Delsarte–Yudin and Cohn–Woo three-point bounds for 60 particles on the sphere S⁴ with the softened repulsion 1/(r² + 1)³

N = 60 classical particles lie on the unit sphere in ℝ⁵, and r is the chord between two. The energy E sums 1/(r² + 1)³ over all 1770 pairs, and E₀ is its minimum.

Bounds are rounded outwards (lower ones down, upper ones up). The percentages that pairs and triples leave or close come from the printed bounds, and shares of the slack are rounded so that they add up.

With t = x·y = 1 − r²/2, a pair has f(t) = 1/(3 − 2t)³. The zonal polynomials of S⁴ are P₁ = t, P₂ = (5t² − 1)/4, P₃ = (7t³ − 3t)/4, P₄ = (21t⁴ − 14t² + 1)/8, P₅ = (33t⁵ − 30t³ + 5t)/8, P₆ = (429t⁶ − 495t⁴ + 135t² − 5)/64, P₇ = (715t⁷ − 1001t⁵ + 385t³ − 35t)/64, … By the addition theorem, each structure factor S_k = 1 + (1/30) Σ_pairs P_k(t) is a sum of squares. For h = Σ c_k P_k,
E = 1800 c₀ − 30 h(1) + Σ_pairs (f − h) + 30 Σ_(k≥1) c_k S_k,
so E₀ ≥ 1800 c₀ − 30 h(1) if h ≤ f and c₁, c₂, … ≥ 0.

Where should h touch f? The uniform moments are ⟨t^j⟩ = 0, 1/5, 0, 3/35, 0, 1/21, 0, … If S₁ to S_m vanished, a particle's 59 partners would have Σ t^j = 60⟨t^j⟩ − 1 = −1, 11, −1, 29/7, −1, 13/7, −1, … up to j = m. Rule m, the Gauss or Radau quadrature for these sums, puts w partners at each root t of a polynomial. As f's derivatives are nonnegative, its Hermite interpolant there is an h ≤ f. Each has c_k ≥ 0, and proves E₀ ≥ 30 Σ w f. The last column is the rule's own 1 + Σ w P_(m+1)(t), which no real configuration can make negative. All entries are calculated from the unrounded t and w.
m | polynomial | t (w) | f(t) | lower bound | S_(m+1)
1 | 59t + 1 | −0.017 (59) | 0.03581 | 63.3 | −14
2 | (t + 1)(29t − 5) | −1 (9.53), 5/29 (49.47) | 0.008000, 0.05342 | 81.5 | −14
3 | 27t² + 2t − 5 | −0.469 (28.13), 0.395 (30.87) | 0.01638, 0.09262 | 99.59 | −5.3
4 | (t + 1)(35t² − 6t − 5) | −1 (2.67), −0.302 (32.25), 0.473 (24.09) | 0.008000, 0.02137, 0.1155 | 104.76 | −4.8
5 | 28t³ + 7t² − 10t − 1 | −0.692 (11.46), −0.096 (29.4), 0.538 (18.14) | 0.01187, 0.03075, 0.1403 | 107.528 | −1.1
6 | (t + 1)(63t³ + 7t² − 21t − 1) | −1 (0.67), −0.613 (13.68), −0.047 (27.61), 0.549 (17.04) | 0.008000, 0.01325, 0.03375, 0.1453 | 107.828 | 1.6
At m = 7, 21t⁴ + 42t³ − 14t − 1 has a root outside (−1, 1). Rule 6 has S₈ = 5.0, S₉ = −1.0, S₁₀ = −0.39, S₁₁ = 0.89, S₁₂ = 1.9. Imposing S_k ≥ 0 up to k = 22 gives 107.882.

For an explicit h of degree 6, round the nodes to −1, −0.6, −0.6, −0.05, −0.05, 0.55, 0.55 (doubled where h is tangent). Calculated unrounded and shown to 6 decimals, f's divided differences are
order 0: 0.008, 0.013497, 0.013497, 0.033567, 0.033567, 0.145794, 0.145794
order 1: 0.013744, 0.019282, 0.03649, 0.064969, 0.187044, 0.460402
order 2: 0.013846, 0.031288, 0.051779, 0.203459, 0.455595
order 3: 0.01836, 0.037256, 0.131896, 0.420226
order 4: 0.019891, 0.082296, 0.250722
order 5: 0.040261, 0.146458
order 6: 0.068514
h = 0.008 + 0.013744(t + 1) + 0.013846(t + 1)(t + 0.6) + 0.01836(t + 1)(t + 0.6)² + 0.019891(t + 1)(t + 0.6)²(t + 0.05) + 0.040261(t + 1)(t + 0.6)²(t + 0.05)² + 0.068514(t + 1)(t + 0.6)²(t + 0.05)²(t − 0.55)
= 0.037021 + 0.073415t + 0.091534t² + 0.103441t³ + 0.147947t⁴ + 0.16016t⁵ + 0.068514t⁶
= 0.071272 + 0.155881 P₁ + 0.177047 P₂ + 0.142309 P₃ + 0.086477 P₄ + 0.038827 P₅ + 0.010221 P₆.
Here f − h = (t + 1)(t + 0.6)²(t + 0.05)²(t − 0.55)² f⁽⁷⁾(ξ)/5040 ≥ 0, h(1) = 0.68203 and E₀ ≥ 107.82.

Could real particles follow rule 6? Call its shells A, B, C, D. The polynomials ℓ_a = Σ ℓ_ak P_k that are 1 on shell a and 0 on the others are −0.0111 − 0.1667 P₁ − 0.1556 P₂ − P₃, 0.2899 − 0.3892 P₁ + 1.567 P₂ + 2.2461 P₃, 0.3847 − 0.4861 P₁ − 2.6496 P₂ − 1.7789 P₃, 0.3365 + 1.0419 P₁ + 1.2382 P₂ + 0.5328 P₃. Sums of their products would be uniform averages, so a pair in shell c, at t, would carry 60 Σ ℓ_ak ℓ_bk P_k(t)/n_k − ℓ_a(1)δ_bc − ℓ_b(1)δ_ac triangles with the other sides a and b, where n_k = 1, 5, 14, 30 counts harmonics. The table uses the unrounded t and ℓ, and takes each triangle on one of its sides.
ab on c | Gram determinant | count
AA on A | −4 | 0.444
AB on A | −2.601 | −1.238
AC on A | −1.097 | 1.51
AD on A | −0.204 | −1.05
BB on A | −1.502 | 3.659
BC on A | −0.436 | −5.381
BD on A | −0.004 | 16.642
CC on A | −0.009 | 29.802
CD on A | −0.252 | 1.679
DD on A | −1.205 | −0.23
BB on B | −0.587 | −0.615
BC on B | 0.211 | 5.472
BD on B | 0.36 | 7.647
CC on B | 0.617 | 14.102
CD on B | 0.353 | 8.298
DD on B | −0.347 | 0.285
CC on C | 0.993 | 10.589
CD on C | 0.697 | 8.313
DD on C | 0.367 | 4.575
DD on D | 0.427 | 8.409
The count is negative for AB on A, AD on A, BC on A, DD on A and BB on B. The count is positive, although a negative determinant forbids the triangle, for AA on A, AC on A, BB on A, BD on A, CC on A, CD on A and DD on B.

For three distinct particles x, y, z let u = x·y, v = x·z, p = y·z − uv and q = (1 − u²)(1 − v²). The zonal polynomials of the azimuths about x become Q₀ = 1, Q₁ = p, Q₂ = (4p² − q)/3, Q₃ = 2p³ − pq, Q₄ = (16p⁴ − 12p²q + q²)/5, Q₅ = (16p⁵ − 16p³q + 3pq²)/3, … Averaged over triples, M_k[i, j] = 58⟨u^i v^j Q_k⟩ + ⟨u^(i+j) (1 − u²)^k⟩ is positive semidefinite, by the same addition theorem, and the Gram determinant requires q ≥ p². A semidefinite program adds this up to total degree D, and interval arithmetic verifies its bound.
D | moments | nearest shells t (w) with w > 0.06, uncertified | lower bound | seconds
12 | 101 | …, −0.88 (0.2), −0.67 (9.6), −0.35 (8.3), −0.01 (23.8), 0.55 (16.6) | no gain | 1.1
14 | 146 | …, −0.66 (9.9), −0.34 (7.9), −0.01 (22.9), 0.2 (0.9), 0.55 (16.4) | 107.905 | 3.7
16 | 203 | …, −0.43 (6.6), −0.19 (8.2), 0.03 (18.8), 0.45 (1.1), 0.56 (15.4) | 107.940 | 24

The best of 1000 numerical descents has, numerically, 12 kinds of site, with t from −0.991 to 0.656. Its verified energy gives 107.940 ≤ E₀ ≤ 108.160. Random positions average 131.18, so the correlation energy (the amount that the upper bound saves) is 23.02. Pairs alone leave 1.2% of the correlation energy. Triples close 0% of that at D = 12, 8.3% at D = 14 and 20.9% at D = 16, leaving 0.96%.

At D = 16 the gain over pairs (uncertified) falls to 94% without M₀, 29% without M₁, 49% without M₂, 43% without M₃, 86% without M₄ and 93% without M₅. It stays above 95% without q ≥ p². These tests don't cover the other constraints. S₁ to S₁₀ are 0, 0.00045, 0, 0.00054, 0, 0.031, 2.3, 3.0, 0.48, 0 in the relaxed optimum (where 0 means under 10⁻⁴) and 9.7×10⁻⁸, 0.00045, 0.00092, 0.0060, 0.012, 0.17, 2.5, 2.3, 0.45, 0.39 in the trial. On the trial, the certificate's slack comes from penalized triangles (39%), M₄ (15%), M₂ (15%), M₃ (11%), M₅ (6%), the S_k (6%) and smaller terms (8%).